# Completing a square for each off-diagonal term: one C–H σ bond and one lone pair of isoxazole with its C1–H6 bond stretched to 1.25 Å

Isoxazole (C₃H₃NO, SMILES c1cnoc1, with its heavy atoms numbered from the left), with its C1–H6 bond stretched from 1.07 to 1.25 Å. We keep 4 electrons in 3 localized RHF/6-31G* orbitals, and freeze the other 32. Filled in the mean field: 1 = sp(N), 2 = σ(C1–H6). Empty: 3 = σ*(C1–H6).

H = Σ h_pq E_pq + ½ Σ (pq|rs) (E_pq E_rs − δ_qr E_ps), where E_pq = a†_p↑ a_q↑ + a†_p↓ a_q↓. It is defined by these rounded integrals, in units of 10 millihartree, with h_pq = h_qp and (pq|rs) = (qp|rs) = (rs|pq). Any others are zero.
h11 = −170, h22 = −161, h33 = −91, h12 = −1, h23 = −6
(11|11) = 78, (11|22) = 16, (11|33) = 16, (22|22) = 64, (22|33) = 61, (33|33) = 64
(23|23) = 16
(11|13) = −2, (11|23) = 2, (22|13) = 1, (22|23) = 1, (33|13) = 1, (33|23) = −1

Proved bounds are rounded outwards, the gaps between them come from the printed numbers, and a number after “at most” is rounded up. Means, estimates and other approximate numbers below are rounded one at a time, so a list of them can miss its exact total in the last digit, and one that shows as zero may just be small. The bounds and gains that are used to compare choices come from unrounded coefficients, so a proof with rounded ones can differ from them. Choices that are combined are tuned again together, so their gains do not simply add.

The aim is to bound the lowest energy E with two up and two down electrons from below, by using the Cauchy–Schwarz inequality to trade every term that moves electrons for terms that only count them.

## A trial state

H is small enough to diagonalize numerically, so we use the ground state and its energy to choose a short trial state, allowing up to nine configurations and 30 determinants in all. For an upper bound, mix these configurations, where |220⟩ means a†_1↑ a†_1↓ a†_2↑ a†_2↓ acting on the vacuum, and so on:
φ1 = |220⟩
φ2 = |202⟩
The determinant |220⟩ has the energy −2·170 − 2·161 + 78 + 64 + 4·16 = −456. By the Slater–Condon rules, the lower triangle of ⟨φi|H + 456|φj⟩ is
φ1: 0
φ2: 16, 140
Take ψ = 50 φ1 − 6 φ2. Then ⟨ψ|H + 456|ψ⟩ = −4560 and ⟨ψ|ψ⟩ = 2536, so E ≤ −456 − 4560/2536 ≤ −457.79.

## The terms to pay for

Write a1 = a_1↑ and b1 = a_1↓, x1 = a1†a1 and y1 = b1†b1 for their occupations, x1′ = 1 − x1, and so on. Let D be the part of H that is diagonal in these occupations. The ground state can be taken even or odd under reversing all spins. Then a term and its mirror image have the same mean, so we add their coefficients, and we average over each determinant and its mirror image. Measured from −456, D has the values
|220⟩ 0, |2↑↓⟩ 67, |↑2↓⟩ 91, |202⟩ 140, |↑↓2⟩ 161, |022⟩ 292

The amplitude of a single hop can depend on the other occupations. Wherever the hop can act, we can rewrite it by using x + x′ = 1 and the fixed numbers of electrons: the x′ add up to 1 and the y′ add up to 1. We choose the form whose pieces will be cheapest, which usually means factors that are rarely 1 in ψ:
a2†a1: −2 becomes −2 y1′ − 2 y2′ − 2 y3′
a3†a1: −4 y1 + 2 x2 + 2 y2 + 2 y3 becomes 6 y1′
a3†a2: −12 + 4 x1 + 4 y1 + 2 y2 − 2 y3 becomes −8 y1′ − 6 y2′ − 2 y3′

The rest of H is then Σ t (X + X†), with these terms.

| term | X | t | 2t ⟨X⟩ in ψ |
| --- | --- | --- | --- |
| 1 | a2†b3†b2a3 | 16 | 0.00 |
| 2 | a3†b3†b2a2 | 16 | −3.79 |
| 3 | y1′a2†a1 | −2 | 0.00 |
| 4 | y2′a2†a1 | −2 | 0.00 |
| 5 | y3′a2†a1 | −2 | 0.00 |
| 6 | y1′a3†a1 | 6 | 0.00 |
| 7 | y1′a3†a2 | −8 | 0.00 |
| 8 | y2′a3†a2 | −6 | 0.00 |
| 9 | y3′a3†a2 | −2 | 0.00 |

## Choosing how to factor each term

If X = ±A†B, and α and β are positive with αβ ≥ t², then
α A†A + β B†B + t (X + X†) = (αA ± tB)†(αA ± tB)/α + (β − t²/α) B†B ≥ 0.
So the term can be traded for −α A†A − β B†B, which is diagonal. In a state where these two have the means p and q, the best ratio is α/β = q/p, and the trade costs 2|t| √(pq). We want the factoring with the smallest pq, among those with at most two fermion operators in each factor. To estimate p and q, use ψ, adding 0.001 to the probability of every determinant, without normalizing again, so that none is free.

Term 1, a2†b3†b2a3:
(b3a2)†(b2a3): ⟨x2y3⟩ ≈ 0.004 and ⟨x3y2⟩ ≈ 0.004, which costs about 0.13
−(b2†a2)†(b3†a3): ⟨x2y2′⟩ ≈ 0.002 and ⟨x3y3′⟩ ≈ 0.002, which costs about 0.06
(a3†a2)†(b3†b2): ⟨x2x3′⟩ ≈ 0.9888 and ⟨y2y3′⟩ ≈ 0.9888, which costs about 31.64
(b2†b3)†(a2†a3): ⟨y2′y3⟩ ≈ 0.0172 and ⟨x2′x3⟩ ≈ 0.0172, which costs about 0.55
−(a3†b3)†(a2†b2): ⟨x3′y3⟩ ≈ 0.002 and ⟨x2′y2⟩ ≈ 0.002, which costs about 0.06
(a3†b2†)†(a2†b3†): ⟨x3′y2′⟩ ≈ 0.001 and ⟨x2′y3′⟩ ≈ 0.001, which costs about 0.03
Take (a3†b2†)†(a2†b3†).

Term 2, a3†b3†b2a2:
(b3a3)†(b2a2): ⟨x3y3⟩ ≈ 0.0182 and ⟨x2y2⟩ ≈ 0.9898, which costs about 4.29
−(b2†a3)†(b3†a2): ⟨x3y2′⟩ ≈ 0.0162 and ⟨x2y3′⟩ ≈ 0.9878, which costs about 4.05
(a2†a3)†(b3†b2): ⟨x2′x3⟩ ≈ 0.0172 and ⟨y2y3′⟩ ≈ 0.9888, which costs about 4.17
(b2†b3)†(a3†a2): ⟨y2′y3⟩ ≈ 0.0172 and ⟨x2x3′⟩ ≈ 0.9888, which costs about 4.17
−(a2†b3)†(a3†b2): ⟨x2′y3⟩ ≈ 0.0162 and ⟨x3′y2⟩ ≈ 0.9878, which costs about 4.05
(a2†b2†)†(a3†b3†): ⟨x2′y2′⟩ ≈ 0.0152 and ⟨x3′y3′⟩ ≈ 0.9868, which costs about 3.92
Take (a2†b2†)†(a3†b3†).

Term 7, y1′a3†a2:
(b1†a3)†(b1†a2): ⟨x3y1′⟩ ≈ 0.002 and ⟨x2y1′⟩ ≈ 0.002, which costs about 0.03
−(a2†b1†)†(a3†b1†): ⟨x2′y1′⟩ ≈ 0.001 and ⟨x3′y1′⟩ ≈ 0.001, which costs about 0.02
(y1′)†(a3†a2): ⟨y1′⟩ ≈ 0.003 and ⟨x2x3′⟩ ≈ 0.989, which costs about 0.87
(a2†a3)†(y1′): ⟨x2′x3⟩ ≈ 0.017 and ⟨y1′⟩ ≈ 0.003, which costs about 0.11
Take −(a2†b1†)†(a3†b1†).

Term 8, y2′a3†a2:
(b2†a3)†(b2†a2): ⟨x3y2′⟩ ≈ 0.016 and ⟨x2y2′⟩ ≈ 0.002, which costs about 0.07
−(a2†b2†)†(a3†b2†): ⟨x2′y2′⟩ ≈ 0.015 and ⟨x3′y2′⟩ ≈ 0.001, which costs about 0.05
(y2′)†(a3†a2): ⟨y2′⟩ ≈ 0.017 and ⟨x2x3′⟩ ≈ 0.989, which costs about 1.56
(a2†a3)†(y2′): ⟨x2′x3⟩ ≈ 0.0172 and ⟨y2′⟩ ≈ 0.0172, which costs about 0.21
Take −(a2†b2†)†(a3†b2†).

## Balancing the squares

Factor the other terms by the same rule. The bound will be the lowest value of what is left of D, so no determinant may be lowered too far. Each proof is tuned with a small margin for rounding and a slight preference for small α and β, which can lower its bound a little. With the ratios that suit ψ, |220⟩ would be left at about −2.0. Shifting the ratios numerically, to make the lowest value as high as possible, gives these.

| term | t | X | α A†A | β B†B | slack in ψ |
| --- | --- | --- | --- | --- | --- |
| 1 | 16 | (a3†b2†)†(a2†b3†) | 16 x3′y2′ | 16 x2′y3′ | 0.00 |
| 2 | 16 | (a2†b2†)†(a3†b3†) | 139 x2′y2′ | 1.85 x3′y3′ | 0.01 |
| 3 | −2 | −(a1†b1†)†(a2†b1†) | 2 x1′y1′ | 2 x2′y1′ | 0.00 |
| 4 | −2 | −(a1†b2†)†(a2†b2†) | 22 x1′y2′ | 0.19 x2′y2′ | 0.00 |
| 5 | −2 | −(a1†b3†)†(a2†b3†) | 5.1 x1′y3′ | 0.79 x2′y3′ | 0.00 |
| 6 | 6 | −(a1†b1†)†(a3†b1†) | 6 x1′y1′ | 6 x3′y1′ | 0.00 |
| 7 | −8 | −(a2†b1†)†(a3†b1†) | 8 x2′y1′ | 8 x3′y1′ | 0.00 |
| 8 | −6 | −(a2†b2†)†(a3†b2†) | 1.35 x2′y2′ | 26.7 x3′y2′ | 0.02 |
| 9 | −2 | −(a2†b3†)†(a3†b3†) | 77 x2′y3′ | 0.06 x3′y3′ | 0.06 |

What is left of D is
|220⟩ −1.91, |2↑↓⟩ −1.245, |↑2↓⟩ 81.45, |202⟩ −0.54, |↑↓2⟩ 145, |022⟩ 284
Its lowest value gives E ≥ −456 − 1.91 = −457.91. That is at most 0.12 below the upper bound. The slacks in the table account for 0.09, and determinants that are left above the lowest for 0.02. Rounding accounts for the remaining 0.01.

## Looking for better squares

No ratios can do much better with these squares, because they can't rule out a mixture of determinants with about these probabilities, each including its mirror image, in which the terms lower the energy by as much as the squares allow:
|220⟩ 0.986, |2↑↓⟩ 0.0013, |202⟩ 0.013
These are rounded, and any under 0.000001 are left out, so they may not add up to exactly 1.

A new square can help only if it rules that mixture out.
- Another factoring can help only if its pq is smaller for the mixture.
- Putting 1 = a†a + aa† between A† and B, for any spin orbital, gives factors with one more fermion operator, which lower fewer determinants.
- A square of two products lets its term lower the energy, whatever its sign in ψ. If the term doesn't really lower the energy, add a third product that cancels the other two on ψ. Its cross terms change other terms' coefficients.

For each term, we scan all the other factorings, and all the ways to insert 1 just once in its present factoring, to find which cost least for the mixture. We also scan the terms' factors for a third product that cancels well. The candidates are the most promising few of each kind, judged by their costs and by the terms' signs in ψ.

With the best unrounded ratios, the squares so far give about −457.87. Here are the candidates that the scan picks, with costs from the unrounded probabilities, and each with the rise from that when all the ratios are balanced again (computed, not proved).
1. Factor some of term 1 as (b3a2)†(b2a3). Its cost for the mixture goes from 0.02 to 0.02. Rise: 0.00.
2. Factor some of term 3 as (b1†a2)†(b1†a1). Its cost for the mixture goes from 0.00 to 0.00. Rise: 0.00.
3. Square a2†b2† + a3†b2† + 0.12 a3†b3† for term 8. That term's full cost for the mixture is 0.03, and it contributes 0.00 in ψ. Rise: 0.05.
We add them in turn, largest rise first, and keep up to four that each gain more than 0.03 plus 6% of the gap to the upper bound, both alone and on top of those already kept. If together they close less than 15% of that gap, we keep none.
Take candidate 3, for a bound of about −457.82.

We scan again, and try two candidates, but none raises the bound by as much as 0.01 (computed, not proved).

## The improved proof

With |A|² = A†A, subtract
16.7|a2†b2† + a3†b2† + 0.12 a3†b3†|², which takes 16.7 x2′y2′ + 16.7 x3′y2′ + 0.24048 x3′y3′ from D
That leaves t = 13.996 for term 2, t = 10.7 for term 8 and t = 0.004 for term 9.

| term | t | X | α A†A | β B†B | slack in ψ |
| --- | --- | --- | --- | --- | --- |
| 1 | 16 | (a3†b2†)†(a2†b3†) | 16 x3′y2′ | 16 x2′y3′ | 0.00 |
| 2 | 13.996 | (a2†b2†)†(a3†b3†) | 123 x2′y2′ | 1.6 x3′y3′ | 0.01 |
| 3 | −2 | −(a1†b1†)†(a2†b1†) | 2 x1′y1′ | 2 x2′y1′ | 0.00 |
| 4 | −2 | −(a1†b2†)†(a2†b2†) | 22 x1′y2′ | 0.19 x2′y2′ | 0.00 |
| 5 | −2 | −(a1†b3†)†(a2†b3†) | 2.78 x1′y3′ | 1.44 x2′y3′ | 0.00 |
| 6 | 6 | −(a1†b1†)†(a3†b1†) | 6 x1′y1′ | 6 x3′y1′ | 0.00 |
| 7 | −8 | −(a2†b1†)†(a3†b1†) | 8 x2′y1′ | 8 x3′y1′ | 0.00 |
| 8 | 10.7 | −(a2†b2†)†(a3†b2†) | 1.32 x2′y2′ | 86.8 x3′y2′ | 0.02 |
| 9 | 0.004 | −(a2†b3†)†(a3†b3†) | 0.28 x2′y3′ | 0.01 x3′y3′ | 0.01 |

What is left of D is
|220⟩ −1.85048, |2↑↓⟩ −1.61, |↑2↓⟩ 82.61, |202⟩ −1.21, |↑↓2⟩ 145, |022⟩ 284
Its lowest value gives E ≥ −456 − 1.85048 = −457.85048. That is at most 0.07 below the upper bound. The slacks in the table account for 0.04, the squares of three products for 0.00, and determinants that are left above the lowest for 0.01. Rounding accounts for the remaining 0.02.

## Result

So, rounding outwards, −457.86 ≤ E ≤ −457.79 is proved for this Hamiltonian. The window is 0.07 wide (about 0.70 millihartree), against the 1.79 by which the upper bound lies below the lowest determinant. Diagonalizing in floating point gives E ≈ −457.82, which isn't part of the proof.

# The same method for one C–H σ bond and one lone pair of isoxazole with its C1–H6 bond stretched to 2.50 Å

Isoxazole (C₃H₃NO, SMILES c1cnoc1, with its heavy atoms numbered from the left), with its C1–H6 bond stretched from 1.07 to 2.50 Å. We keep 4 electrons in 3 localized RHF/6-31G* orbitals, and freeze the other 32. Filled in the mean field: 1 = sp(N), 2 = σ(C1–H6). Empty: 3 = σ*(C1–H6).

H = Σ h_pq E_pq + ½ Σ (pq|rs) (E_pq E_rs − δ_qr E_ps), where E_pq = a†_p↑ a_q↑ + a†_p↓ a_q↓. It is defined by these rounded integrals, in units of 10 millihartree, with h_pq = h_qp and (pq|rs) = (qp|rs) = (rs|pq). Any others are zero.
h11 = −168, h22 = −111, h33 = −98, h12 = −1, h13 = 2, h23 = −8
(11|11) = 77, (11|22) = 14, (11|33) = 15, (22|22) = 42, (22|33) = 44, (33|33) = 48
(23|23) = 18
(11|13) = −4, (11|23) = 4, (22|13) = 2, (22|23) = 1, (33|13) = 2
(12|23) = 1

The aim is to bound the lowest energy E with two up and two down electrons from below, by using the Cauchy–Schwarz inequality to trade every term that moves electrons for terms that only count them.

## A trial state

H is small enough to diagonalize numerically, so we use the ground state and its energy to choose a short trial state, allowing up to nine configurations and 30 determinants in all. For an upper bound, mix these configurations, where |↑2↓⟩ means a†_1↑ a†_2↑ a†_2↓ a†_3↓ acting on the vacuum, and so on:
φ1 = |220⟩
φ2 = |202⟩
φ3 = |↑2↓⟩ − |↓2↑⟩
φ4 = |2↑↓⟩ − |2↓↑⟩
The determinant |220⟩ has the energy −2·168 − 2·111 + 77 + 42 + 4·14 = −383. By the Slater–Condon rules, the lower triangle of ⟨φi|H + 383|φj⟩ is
φ1: 0
φ2: 18, 36
φ3: 2, −2, 100
φ4: 2, 0, 2, 70
Take ψ = 50 φ1 − 21 φ2 − φ3 − φ4. Then ⟨ψ|H + 383|ψ⟩ = −22234 and ⟨ψ|ψ⟩ = 2945, so E ≤ −383 − 22234/2945 ≤ −390.54.

## The terms to pay for

The ground state can be taken even or odd under reversing all spins. Then a term and its mirror image have the same mean, so we add their coefficients, and we average over each determinant and its mirror image. Measured from −383, D has the values
|220⟩ 0, |2↑↓⟩ 17, |202⟩ 36, |↑2↓⟩ 50, |↑↓2⟩ 70, |022⟩ 195

The amplitude of a single hop can depend on the other occupations. Wherever the hop can act, we can rewrite it by using x + x′ = 1 and the fixed numbers of electrons: the x′ add up to 1 and the y′ add up to 1. We choose the form whose pieces will be cheapest, which usually means factors that are rarely 1 in ψ:
a2†a1: −2 becomes −2 y1′ − 2 y2′ − 2 y3′
a3†a1: 4 − 8 y1 + 2 x2 + 4 y2 + 4 y3 becomes 14 y1′ + 2 y2′ + 2 y3′
a3†a2: −16 + 8 x1 + 8 y1 + 2 y2 becomes −6 y1′ + 2 y3′

The rest of H is then Σ t (X + X†), with these terms.

| term | X | t | 2t ⟨X⟩ in ψ |
| --- | --- | --- | --- |
| 1 | a1†b3†b2a2 | 2 | −0.03 |
| 2 | a2†b3†b2a1 | 2 | 0.00 |
| 3 | a2†b3†b2a3 | 18 | 0.01 |
| 4 | a3†b3†b2a2 | 18 | −12.84 |
| 5 | y1′a2†a1 | −2 | 0.00 |
| 6 | y2′a2†a1 | −2 | 0.00 |
| 7 | y3′a2†a1 | −2 | 0.00 |
| 8 | y1′a3†a1 | 14 | 0.00 |
| 9 | y2′a3†a1 | 2 | 0.00 |
| 10 | y3′a3†a1 | 2 | −0.07 |
| 11 | y1′a3†a2 | −6 | 0.00 |
| 12 | y3′a3†a2 | 2 | −0.07 |

## Choosing how to factor each term

Term 3, a2†b3†b2a3:
(b3a2)†(b2a3): ⟨x2y3⟩ ≈ 0.0047 and ⟨x3y2⟩ ≈ 0.0047, which costs about 0.17
−(b2†a2)†(b3†a3): ⟨x2y2′⟩ ≈ 0.002 and ⟨x3y3′⟩ ≈ 0.003, which costs about 0.09
(a3†a2)†(b3†b2): ⟨x2x3′⟩ ≈ 0.8526 and ⟨y2y3′⟩ ≈ 0.8526, which costs about 30.69
(b2†b3)†(a2†a3): ⟨y2′y3⟩ ≈ 0.153 and ⟨x2′x3⟩ ≈ 0.153, which costs about 5.51
−(a3†b3)†(a2†b2): ⟨x3′y3⟩ ≈ 0.003 and ⟨x2′y2⟩ ≈ 0.002, which costs about 0.09
(a3†b2†)†(a2†b3†): ⟨x3′y2′⟩ ≈ 0.0013 and ⟨x2′y3′⟩ ≈ 0.0013, which costs about 0.05
Take (a3†b2†)†(a2†b3†).

Term 4, a3†b3†b2a2:
(b3a3)†(b2a2): ⟨x3y3⟩ ≈ 0.1537 and ⟨x2y2⟩ ≈ 0.8536, which costs about 13.04
−(b2†a3)†(b3†a2): ⟨x3y2′⟩ ≈ 0.1517 and ⟨x2y3′⟩ ≈ 0.8512, which costs about 12.94
(a2†a3)†(b3†b2): ⟨x2′x3⟩ ≈ 0.153 and ⟨y2y3′⟩ ≈ 0.853, which costs about 13.01
(b2†b3)†(a3†a2): ⟨y2′y3⟩ ≈ 0.153 and ⟨x2x3′⟩ ≈ 0.853, which costs about 13.01
−(a2†b3)†(a3†b2): ⟨x2′y3⟩ ≈ 0.1517 and ⟨x3′y2⟩ ≈ 0.8512, which costs about 12.94
(a2†b2†)†(a3†b3†): ⟨x2′y2′⟩ ≈ 0.15075 and ⟨x3′y3′⟩ ≈ 0.84990, which costs about 12.89
Take (a2†b2†)†(a3†b3†).

Term 8, y1′a3†a1:
(b1†a3)†(b1†a1): ⟨x3y1′⟩ ≈ 0.002 and ⟨x1y1′⟩ ≈ 0.002, which costs about 0.06
−(a1†b1†)†(a3†b1†): ⟨x1′y1′⟩ ≈ 0.001 and ⟨x3′y1′⟩ ≈ 0.001, which costs about 0.03
(y1′)†(a3†a1): ⟨y1′⟩ ≈ 0.0033 and ⟨x1x3′⟩ ≈ 0.8526, which costs about 1.49
(a1†a3)†(y1′): ⟨x1′x3⟩ ≈ 0.0033 and ⟨y1′⟩ ≈ 0.0033, which costs about 0.09
Take −(a1†b1†)†(a3†b1†).

Term 11, y1′a3†a2:
(b1†a3)†(b1†a2): ⟨x3y1′⟩ ≈ 0.0020 and ⟨x2y1′⟩ ≈ 0.0023, which costs about 0.03
−(a2†b1†)†(a3†b1†): ⟨x2′y1′⟩ ≈ 0.001 and ⟨x3′y1′⟩ ≈ 0.001, which costs about 0.01
(y1′)†(a3†a2): ⟨y1′⟩ ≈ 0.0033 and ⟨x2x3′⟩ ≈ 0.8526, which costs about 0.64
(a2†a3)†(y1′): ⟨x2′x3⟩ ≈ 0.1531 and ⟨y1′⟩ ≈ 0.0033, which costs about 0.27
Take −(a2†b1†)†(a3†b1†).

## Balancing the squares

Factor the other terms by the same rule. With the ratios that suit ψ, |2↑↓⟩ would be left at about −28.9. Shifting the ratios numerically, to make the lowest value as high as possible, gives these.

| term | t | X | α A†A | β B†B | slack in ψ |
| --- | --- | --- | --- | --- | --- |
| 1 | 2 | (a2†b2†)†(a1†b3†) | 0.15 x2′y2′ | 28 x1′y3′ | 0.00 |
| 2 | 2 | (a1†b2†)†(a2†b3†) | 28 x1′y2′ | 0.15 x2′y3′ | 0.00 |
| 3 | 18 | (a3†b2†)†(a2†b3†) | 18 x3′y2′ | 18 x2′y3′ | 0.02 |
| 4 | 18 | (a2†b2†)†(a3†b3†) | 43.5 x2′y2′ | 7.45 x3′y3′ | 0.00 |
| 5 | −2 | −(a1†b1†)†(a2†b1†) | 2 x1′y1′ | 2 x2′y1′ | 0.00 |
| 6 | −2 | −(a1†b2†)†(a2†b2†) | 74 x1′y2′ | 0.06 x2′y2′ | 0.01 |
| 7 | −2 | −(a1†b3†)†(a2†b3†) | 10 x1′y3′ | 0.4 x2′y3′ | 0.00 |
| 8 | 14 | −(a1†b1†)†(a3†b1†) | 36.9 x1′y1′ | 5.32 x3′y1′ | 0.00 |
| 9 | 2 | −(a1†b2†)†(a3†b2†) | 28 x1′y2′ | 0.15 x3′y2′ | 0.00 |
| 10 | 2 | −(a1†b3†)†(a3†b3†) | 68 x1′y3′ | 0.06 x3′y3′ | 0.01 |
| 11 | −6 | −(a2†b1†)†(a3†b1†) | 15.8 x2′y1′ | 2.28 x3′y1′ | 0.00 |
| 12 | 2 | −(a2†b3†)†(a3†b3†) | 12 x2′y3′ | 0.34 x3′y3′ | 0.22 |

What is left of D is
|220⟩ −7.85, |2↑↓⟩ −7.35, |202⟩ −7.71, |↑2↓⟩ −6.8, |↑↓2⟩ −3.9, |022⟩ 156.1
Its lowest value gives E ≥ −383 − 7.85 = −390.85. That is at most 0.31 below the upper bound. The slacks in the table account for 0.26, and determinants that are left above the lowest for 0.02. Rounding accounts for the remaining 0.03.

## Looking for better squares

No ratios can do much better with these squares, because they can't rule out a mixture of determinants with about these probabilities, each including its mirror image, in which the terms lower the energy by as much as the squares allow:
|220⟩ 0.820, |2↑↓⟩ 0.039, |202⟩ 0.140, |↑2↓⟩ 0.0013, |↑↓2⟩ 0.00018, |022⟩ 0.0000034
These are rounded, and any under 0.000001 are left out, so they may not add up to exactly 1.

With the best unrounded ratios, the squares so far give about −390.79. Here are the candidates that the scan picks, with costs from the unrounded probabilities, and each with the rise from that when all the ratios are balanced again (computed, not proved).
1. Factor some of term 1 as −(a2†b3)†(a1†b2). Its cost for the mixture goes from 0.04 to 0.04. Rise: 0.00.
2. Factor some of term 2 as −(a1†b3)†(a2†b2). Its cost for the mixture goes from 0.01 to 0.01. Rise: 0.00.
3. Square a3†b2† + a2†b3† − 0.04 a3†b3† for term 3. That term's full cost for the mixture is 0.70, and it contributes 0.01 in ψ. Rise: 0.22.
4. Square a1†b3† + a2†b3† − 0.04 a3†b3† for term 7. That term's full cost for the mixture is 0.01, and it contributes 0.00 in ψ. Rise: 0.00.
5. Square a1†b3† − a3†b3† − 2.3 a2†b2† for term 10. That term's full cost for the mixture is 0.09, and it contributes −0.07 in ψ. Rise: 0.00.
Take candidate 3, for a bound of about −390.57.

We scan again, and try five candidates, but none adds enough to keep. The best would raise the bound by about 0.01 (computed, not proved).

## The improved proof

With |A|² = A†A, subtract
18|a3†b2† + a2†b3† − 0.04 a3†b3†|², which takes 18 x3′y2′ + 18 x2′y3′ + 0.0288 x3′y3′ from D
That leaves t = 0 for term 3 and t = 0.56 for term 12.

| term | t | X | α A†A | β B†B | slack in ψ |
| --- | --- | --- | --- | --- | --- |
| 1 | 2 | (a2†b2†)†(a1†b3†) | 0.14 x2′y2′ | 30 x1′y3′ | 0.00 |
| 2 | 2 | (a1†b2†)†(a2†b3†) | 9.2 x1′y2′ | 0.44 x2′y3′ | 0.00 |
| 4 | 18 | (a2†b2†)†(a3†b3†) | 43.3 x2′y2′ | 7.49 x3′y3′ | 0.01 |
| 5 | −2 | −(a1†b1†)†(a2†b1†) | 2 x1′y1′ | 2 x2′y1′ | 0.00 |
| 6 | −2 | −(a1†b2†)†(a2†b2†) | 76 x1′y2′ | 0.06 x2′y2′ | 0.01 |
| 7 | −2 | −(a1†b3†)†(a2†b3†) | 3.67 x1′y3′ | 1.09 x2′y3′ | 0.00 |
| 8 | 14 | −(a1†b1†)†(a3†b1†) | 35.3 x1′y1′ | 5.56 x3′y1′ | 0.00 |
| 9 | 2 | −(a1†b2†)†(a3†b2†) | 9.2 x1′y2′ | 0.44 x3′y2′ | 0.00 |
| 10 | 2 | −(a1†b3†)†(a3†b3†) | 72 x1′y3′ | 0.06 x3′y3′ | 0.01 |
| 11 | −6 | −(a2†b1†)†(a3†b1†) | 15.1 x2′y1′ | 2.39 x3′y1′ | 0.00 |
| 12 | 0.56 | −(a2†b3†)†(a3†b3†) | 11 x2′y3′ | 0.03 x3′y3′ | 0.01 |

What is left of D is
|220⟩ −7.6088, |2↑↓⟩ −7.485, |202⟩ −7.5, |↑2↓⟩ −6.81, |↑↓2⟩ 14.25, |022⟩ 157.7
Its lowest value gives E ≥ −383 − 7.6088 = −390.6088. That is at most 0.07 below the upper bound. The slacks in the table account for 0.04, the squares of three products for 0.00, and determinants that are left above the lowest for 0.02. Rounding accounts for the remaining 0.01.

## Result

So, rounding outwards, −390.61 ≤ E ≤ −390.54 is proved for this Hamiltonian. The window is 0.07 wide (about 0.70 millihartree), against the 7.54 by which the upper bound lies below the lowest determinant. Diagonalizing in floating point gives E ≈ −390.56, which isn't part of the proof.